Which solvable potential comes closest to a sum of two powers?

In the continuum in three dimensions, H = −∇² + V(r) (ħ = 1, mass ½), with V(r) = r^(3/2) + √r. With n radial nodes, bound the levels (n = 0, ℓ = 0), (n = 0, ℓ = 1), (n = 1, ℓ = 0) and (n = 2, ℓ = 0) by pointwise comparison with solvable potentials. Errors, in brackets, are relative to the kinetic energy.

Bounds are rounded outwards (lower ones down, upper ones up). Errors and the gap come from the printed numbers.

Let U be V plus the centrifugal term. If U − W ≥ c everywhere, min–max puts each level above c plus W's level, and U − W ≤ c puts it below. Each c is proved in interval arithmetic, for rounded parameters. Only some of the forms tried are listed. On each side the last is the best, leaving aside any that barely improves on a simpler one. Errors are measured from the middle of the node count's interval.

For n = 0, ℓ = 0, U = r^(3/2) + √r, and a validated node count gives 3.7925 < E < 3.7926, with a kinetic energy near 1.32.
- The Coulomb form, W = s(s − 1)/r² − b/r, has the level −b²/(2n + 2s)². With s = 1 and b = 2.01: W = −2.01/r and U − W ≥ 4.009, tightest at r ≈ 1.0. Adding −(2.01/2)² ≈ −1.010 gives E ≥ 2.99 (61%).
- The Pöschl–Teller form, W = α²s(s − 1)/sinh²(αr) − α²b(b + 1) sech²(αr), has the level −α²(b − s − 2n)² if b > s + 2n. With α = 0.39, s = 0.96 and b = 6.65: W = −0.00584064/sinh²(0.39r) − 7.73770725 sech²(0.39r) and U − W ≥ 8.6628, tightest at r ≈ 0.49 and 1.7. Adding −(0.39·5.69)² ≈ −4.9244 gives E ≥ 3.738 (4.1%).
- From below, the search found no gain from moving s away from 1 in the Coulomb form.
- The oscillator form, W = s(s − 1)/r² + b²r², has the level b(4n + 2s + 1). With s = 1 and b = 0.917: W = 0.840889r² and U − W ≤ 1.202, tightest at r ≈ 1.3. Adding 0.917·3 ≈ 2.751 gives E ≤ 3.96 (13%).
- From above, the search found no gain from moving s away from 1 in the oscillator form.
The gap is 17%. This is how far the two best curves lie from U:
r | 0.31 | 0.65 | 1.1 | 1.7 | 2.4
probability inside r | 2% | 15% | 47% | 83% | 98%
Pöschl–Teller, below | 0.090 | 0.017 | 0.041 | 0.001 | 0.185
oscillator, above | 0.553 | 0.227 | 0.017 | 0.112 | 0.778

For n = 0, ℓ = 1, U = r^(3/2) + √r + 2/r², and a validated node count gives 5.5415 < E < 5.5416, with a kinetic energy near 2.01.
- Coulomb, with s = 2 and b = 5.28: W = 2/r² − 5.28/r and U − W ≥ 6.58, tightest at r ≈ 1.5. Adding −(5.28/4)² ≈ −1.742 gives E ≥ 4.83 (35%).
- Pöschl–Teller, with α = 0.26, s = 1.92 and b = 13.2: W = 0.11940864/sinh²(0.26r) − 12.670944 sech²(0.26r) and U − W ≥ 14.1174, tightest at r ≈ 2.1. Adding −(0.26·11.28)² ≈ −8.6013 gives E ≥ 5.516 (1.3%).
- Oscillator, with s = 2 and b = 0.826: W = 2/r² + 0.682276r² and U − W ≤ 1.549, tightest at r ≈ 1.7. Adding 0.826·5 ≈ 4.130 gives E ≤ 5.68 (6.9%).
- The trigonometric Rosen–Morse form, W = s(s − 1)α²/sin²(αr) − bα cot(αr), has the level −b²/(2n + 2s)² + α²(n + s)² inside a wall at π/α. With α = 0.68, s = 2.58 and b = 5.1: W = 1.88492736/sin²(0.68r) − 3.468 cot(0.68r) and U − W ≤ 3.5241, tightest at r ≈ 1.0 and 2.2. Adding 1.7544² − (5.1/5.16)² ≈ 2.1010 gives E ≤ 5.626 (4.2%).

For n = 1, ℓ = 0, U = r^(3/2) + √r, and a validated node count gives 6.9542 < E < 6.9543, with a kinetic energy near 2.59.
- Pöschl–Teller, with α = 0.27, s = 0.95 and b = 12.9: W = −0.00346275/sinh²(0.27r) − 13.071699 sech²(0.27r) and U − W ≥ 14.0849, tightest at r ≈ 0.48 and 2.6. Adding −(0.27·9.95)² ≈ −7.2173 gives E ≥ 6.867 (3.4%).
- Trigonometric Rosen–Morse, with α = 0.74, s = 1.57 and b = 3.63: W = 0.49004724/sin²(0.74r) − 2.6862 cot(0.74r) and U − W ≤ 4.266, tightest at r ≈ 0.54 and 2.7. Adding 1.9018² − (3.63/5.14)² ≈ 3.118 gives E ≤ 7.39 (17%).
- Oscillator, with s = 1 and b = 0.769: W = 0.591361r² and U − W ≤ 1.886, tightest at r ≈ 2.2. Adding 0.769·7 ≈ 5.383 gives E ≤ 7.27 (12%).

For n = 2, ℓ = 0, U = r^(3/2) + √r, and a validated node count gives 9.782 < E < 9.783, with a kinetic energy near 3.75.
- Pöschl–Teller, with α = 0.21, s = 0.95 and b = 20.2: W = −0.00209475/sinh²(0.21r) − 18.885384 sech²(0.21r) and U − W ≥ 19.901, tightest at r ≈ 3.4. Adding −(0.21·15.25)² ≈ −10.256 gives E ≥ 9.64 (3.8%).
- Trigonometric Rosen–Morse, with α = 0.59, s = 1.87 and b = 5.83: W = 0.56632389/sin²(0.59r) − 3.4397 cot(0.59r) and U − W ≤ 5.835, tightest at r ≈ 0.60 and 3.5. Adding 2.2833² − (5.83/7.74)² ≈ 4.646 gives E ≤ 10.49 (19%).
- Oscillator, with s = 1 and b = 0.708: W = 0.501264r² and U − W ≤ 2.429, tightest at r ≈ 2.8. Adding 0.708·11 ≈ 7.788 gives E ≤ 10.22 (12%).

By these comparisons, the step from (n = 0, ℓ = 1) up to (n = 1, ℓ = 0) is between 1.24 and 1.76, which proves their order.